The lowest energy per electron in the attractive Hubbard model on a two-dimensional net with four-rings, 10-rings and four sites per cell

Spin-½ electrons move on an infinite two-dimensional lattice with sites A, B, C and D in each cell. Each cell's bonds, with the far end's cell offset in brackets, are of four types:
  α: A–B, B–C
  β: B–D
  γ: B–D(1,0), D–B(1,0)
  δ: A–C(1,1)
Coordination numbers are 2 for A and C, 5 for B, and 3 for D.

  H = −Σ_bonds t T_ij + Σ_sites U d_i,

with T_ij = Σ_σ (c†_iσ c_jσ + h.c.), n_i = n_i↑ + n_i↓ and d_i = n_i↑ n_i↓. Here t = 1 and U = −6. What is the least x = x_c for which H + xN ≥ 0 at every electron number N? Then −x_c is the infimum of the energy per electron.

Bounds are rounded outwards (lower ones down, upper ones up), and Lanczos's values of Δ up. Percentages come from the printed bounds.

A lower bound on x_c. A pair of energy Δ shows that x_c ≥ −Δ/2. At wave vector k the one-electron levels solve ε⁴ − (6 + 4 cos k₁ + 2 cos 2k₁)ε² + (2 cos(k₁ + k₂))ε + 3 + 4 cos k₁ + 2 cos 2k₁ = 0. Apply c†_A↑ c†_A↓ + 4 c†_B↑ c†_B↓ + c†_C↑ c†_C↓ + 3 c†_D↑ c†_D↓, summed over the cells R with phase exp(ik·R) at k = (0, 0), to the empty lattice. Lanczos's recursion from this state has the diagonal elements −6, 0, −33/2272, ≈−0.0027271, ≈−0.10096 and squared couplings 134/9, 9088/603, ≈11.394, ≈12.339. Numbers marked ≈ are rounded from exact fractions, which the later steps use. Two vectors give Δ = −3 − √(9 + 134/9) ≤ −7.8876, and further ones −8.2981, −8.3868 and −8.4102.
A larger basis has every configuration, up to translation, that H reaches in a few steps from a pair within one site. With 158 of them, the lowest Δ is about −8.414 at k = (0, 0), −8.406 at (0, π/2), −8.399 at (0, π), −7.766 at (2π/3, −2π/3), −7.758 at (π, 0), −7.789 at (π, π/2) and −7.816 at (π, π). At k = (0, 0) the proved bounds are:
steps | configurations | x_c is at least
1 | 16 | 3.9458
2 | 42 | 4.1532
3 | 84 | 4.1969
4 | 158 | 4.2067
6 | 372 | 4.2091
9 | 852 | 4.2092
One electron at k = (0, 0) has energy at most −3.4380, so x_c ≥ 3.438, which is no better.

An upper bound. Spread the terms of one cell of H + xN over equivalent places in a cluster operator h, or in several (I, II, …). The whole is then a positive sum of symmetric copies of these, so if the empty state is lowest in each, it is an exact ground state. The table has the least x for which this was proved, with each type of term's total shared equally and with the shares optimized. In equal sharing, each of several clusters counts once for every symmetric copy that it has per cell. The equivalent sites are A ~ C. Sites are named by position, so B10 is site B of cell (1,0).
row | sites | bonds | equal weights | optimized | excess over 4.2092 | seconds
(a) | B00 D00; A00 C11; A00 B00; B00 D10 | 1β; 1δ; 1α; 1γ | 5.654 | 5.157 | 23% | 0.1
(b) | A00 B00 D00; B00 D00 B10; A00 B00 C11 | 1α 1β; 1β 1γ; 1α 1δ | 7.449 | 4.858 | 15% | 0.2
(c) | A00 B00 C11; B00 D00 B10 | 1α 1δ; 1β 1γ | 5.440 | 4.863 | 16% | 0.1
(d) | A00 B00 D00 B10; A00 B00 D00 C11 | 1α 1β 1γ; 1α 1β 1δ | 5.764 | 4.837 | 15% | 0.2
(e) | A00 B00 D00 C11; B00 B10 D10 B20 | 1α 1β 1δ; 1β 2γ | 6.907 | 4.681 | 11% | 0.2
(f) | A00 B00 D00 B10 C11 | 1α 1β 1γ 1δ | 5.071 | 4.815 | 14% | 0.1
(g) | A00 B00 D00 B10 D10 C11 | 1α 2β 2γ 1δ | 5.275 | 4.643 | 10% | 0.4
(h) | A00 B01 B11 C11 D11 B21 | 1α 1β 2γ 1δ | 5.673 | 4.622 | 9.8% | 0.3
(i) | A00 B00 D00 A10 B10 D10 C11 | 2α 2β 2γ 1δ | 4.719 | 4.635 | 10% | 1
(j) | A00 D01 A11 B11 C11 D11 D21 | 2α 1β 2γ 1δ | 4.671 | 4.600 | 9.3% | 0.6
(k) | A00 D01 A11 B11 C11 D11 D21 C22 | 2α 1β 2γ 2δ | 4.763 | 4.587 | 9.0% | 3

Row (a), with sites numbered from 1 as listed, has bonds β 12 in I, δ 12 in II, α 12 in III and γ 12 in IV. At x = 5.16, take
  h on I = −T_12 − 2.953 d_1 − 1.104 d_2 + 2.007 n_1 + 1.272 n_2.
  h on II = −T_12 + 2.003(n_1 + n_2)/2.
  h on III = −2 T_12 − 12 d_1 + 0.17 d_2 + 8.317 n_1 + 0.483 n_2.
  h on IV = −2 T_12 − 3.217 d_1 − 4.896 d_2 + 2.67 n_1 + 3.888 n_2.
With 1, 2, … electrons the lowest levels are all positive: about 0.57, 0.001, 1.75, 2.50 on I; 0.002, 0.003, 2.00, 4.01 on II; 0.002, 0.004, 4.34, 5.77 on III; 1.19, 0.003, 3.77, 5.00 on IV. So x_c ≤ 5.16. The table's 5.157 has a separate certificate, not shown, with less rounded coefficients.

Row (b) has bonds α 12, β 23 in I, β 12, γ 23 in II and α 12, δ 13 in III. At x = 4.86, take
  h on I = −0.737 T_12 − 0.156 T_23 − 3.041 d_1 − 1.019 d_2 + 0.116 d_3 + 2.497 n_1 + 0.786 n_2 + 0.044 n_3.
  h on II = −0.844 T_12 − 2 T_23 + 0.31 d_1 − 5.399 d_3 − 6.116 d_2 + 0.194 n_1 + 3.573 n_3 + 4.816 n_2.
  h on III = −1.263 T_12 − T_13 − 7.673 d_1 − 1.286 d_3 + 0.108 d_2 + 6.062 n_1 + 1.161 n_3 + 0.307 n_2.
The levels are all positive: about 0.001, 0.001, 0.13, 0.33, 2.29, 2.71 on I; 0.001, 0.003, 0.32, 0.75, 4.81, 5.96 on II; 0.0003, 0.001, 0.62, 0.84, 5.01, 6.21 on III. So x_c ≤ 4.86. The table's 4.858 has a separate certificate.

Row (e) has bonds α 12, β 23, δ 14 in I and β 23, γ 13 34 in II. At x = 4.69, take
  h on I = −2 T_12 − 0.186 T_23 − T_14 − 11.162 d_1 − 0.838 d_4 − 1.294 d_2 + 0.143 d_3 + 8.51 n_1 + 0.87 n_4 + 1.284 n_2 + 0.053 n_3.
  h on II = −0.814 T_23 − 2(T_13 + T_34)/2 − 3.578(d_1 + d_4)/2 − 1.128 d_2 − 6.143 d_3 + 2.545(n_1 + n_4)/2 + 0.861 n_2 + 4.637 n_3.
The levels are all positive: about 0.006, 0.01, 0.15, 0.37, 0.93, 1.19, 6.99, 8.28 on I; 0.47, 0.004, 0.69, 0.48, 1.29, 1.03, 4.50, 5.24 on II. So x_c ≤ 4.69. The table's 4.681 has a separate certificate.

Row (g) has bonds α 12, β 23 45, γ 25 34, δ 16. At x = 4.65, take
  h = −2 T_12 − 0.639 T_23 − 0.361 T_45 − 1.855 T_25 − 0.145 T_34 − T_16 − 11.46 d_1 − 0.54 d_6 − 6.193 d_2 + 0.193 d_4 − 1.361 d_3 − 4.639 d_5 + 8.66 n_1 + 0.64 n_6 + 4.561 n_2 + 0.089 n_4 + 1.044 n_3 + 3.606 n_5.
The levels are all positive: about 0.004, 0.008, 0.18, 0.43, 0.69, 0.99, 1.61, 1.91, 5.30, 6.11, 11.84, 13.20. So x_c ≤ 4.65. The table's 4.643 has a separate certificate.

Row (k) is best, and equal weights reach only 4.671. Result: 4.2092 ≤ x_c ≤ 4.587. So no larger complex can lie more than 0.3778 per electron below the best of the trial states. The upper bound comes from row (k), by a separate certificate that is not shown.